Classical spins with off-diagonal terms on the simple cubic lattice, with J₁ and Γ₂

The infinite simple cubic lattice consists of the integer points (x, y, z), with metric R² = x² + y² + z². Each site has a classical unit vector S in three dimensions, and each pair of class 1 has the energy J₁ S·S′ and each pair of class 2 has the energy −Γ₂ n_αn_β(S_αS′_β + S_βS′_α). For the separation (x, y, z) from S to S′, n is the shortest integer vector along it, and α, β are the axes on which n is not zero.

class | R² | example | pairs per site
1 | 1 | (0,0,0) to (1,0,0) | 3
2 | 2 | (0,0,0) to (1,1,0) | 6

Bound the ground-state energy per site, E₀, for (J₁, Γ₂) = (4, 3), (3, −1), (−1, −2) and (−3, 1).

Lower bounds given as decimals are rounded down. Gaps come from the printed bounds.

The Luttinger–Tisza method relaxes |S| = 1 on every site to ⟨|S|²⟩ = 1 on average. The energy is then a quadratic form in Fourier modes, so E₀ ≥ min λ(k), where λ is the lowest eigenvalue of Λ = ½ Σ M e^(ik·r), summed over the separations r, with M the matrix of a bond S·MS′. Here k·r = ux + vy + wz. The nonzero upper entries are
Λ(x,x) = Λ(y,y) = Λ(z,z) = J₁(cos u + cos v + cos w)
Λ(x,y) = 2Γ₂ sin u sin v
Λ(x,z) = 2Γ₂ sin u sin w
Λ(y,z) = 2Γ₂ sin v sin w

Symmetric points of the zone, with some exact eigenvalues, are:
k₁ = (0°, 0°, 0°): 3J₁ (×3)
k₂ = (180°, 0°, 0°): J₁ (×3)
k₃ = (180°, 180°, 0°): −J₁ (×3)
k₄ = (180°, 180°, 180°): −3J₁ (×3)

For (4, 3), the largest singular value of M is 4 in class 1 and 3 in class 2, so term by term E₀ ≥ −3·4 − 6·3 = −30.
In floating point, λ = 12, 4, −4, −12 at the symmetric points. The least found is −38/3, at k = (180°, 131.8°, 131.8°). A grid of N steps along each reciprocal period misses at most B(2π/N)²/8, where B sums bounds on Λ's second derivatives in those phases. With B = 48, the grids N = 8, 64, 8192 (refined only where needed, in interval arithmetic) have the least λ = −12.6569, −12.6604, −12.66667, and so prove E₀ ≥ −16.4, −12.719, −12.6667, in 1 s. The eigenvector there is linearly polarized.
Collinear spins with periods (1,1,0), (1,0,1), (0,1,1), pointing along [0,−1,0] at (0,0,0); [0,1,0] at (1,0,0), have energies per site, coupling by coupling, of (−12, 0) and E = −12. So −12.6667 ≤ E₀ ≤ −12. Relative to the size of the upper bound, the gaps were 150% (terms) and 5.6% (Luttinger–Tisza).

For (3, −1), the largest singular value of M is 3 in class 1 and 1 in class 2, so term by term E₀ ≥ −3·3 − 6·1 = −15.
Here λ = 9, 3, −3, −9 at the symmetric points. The least found is −9, at k₄. With B = 21, the grids N = 8, 64, 8192 each have the least λ = −9, and so prove E₀ ≥ −10.7, −9.026, −9.0001, in 0.3 s.
Collinear spins with periods (1,1,0), (1,0,1), (0,1,1), pointing along [1,0,0] at (0,0,0); [−1,0,0] at (1,0,0), have energies (−9, 0) and E = −9. So −9.0001 ≤ E₀ ≤ −9. The gaps were 67% (terms) and 0.0011% (Luttinger–Tisza, all from the grid and rounding).

For (−1, −2), the largest singular value of M is 1 in class 1 and 2 in class 2, so term by term E₀ ≥ −3·1 − 6·2 = −15.
Here λ = −3, −1, 1, 3 at the symmetric points. The least found is −8.2813, at k = (79.2°, 79.2°, 79.2°). With B = 27, the grids N = 8, 64, 8192 have the least λ = −8, −8.2808, −8.2812, and so prove E₀ ≥ −10.1, −8.314, −8.2813, in 0.4 s. The eigenvector there is linearly polarized.
Collinear spins with periods (1,0,1), (0,1,1), (1,1,−2), pointing along [1,1,−1] at (0,0,0), (0,0,1); [−1,−1,1] at (1,0,0), (2,0,0), have energies (0, −8) and E = −8. So −8.2813 ≤ E₀ ≤ −8. The gaps were 88% (terms) and 3.5% (Luttinger–Tisza).

For (−3, 1), the largest singular value of M is 3 in class 1 and 1 in class 2, so term by term E₀ ≥ −3·3 − 6·1 = −15.
Here λ = −9, −3, 3, 9 at the symmetric points. The least found is −9, at k₁. With B = 21, the grids N = 8, 64, 8192 each have the least λ = −9, and so prove E₀ ≥ −10.7, −9.026, −9.0001, in 0.2 s.
Parallel spins along (0,0,−1) have energies (−9, 0) and E = −9. So −9.0001 ≤ E₀ ≤ −9. The gaps were 67% (terms) and 0.0011% (Luttinger–Tisza, all from the grid and rounding).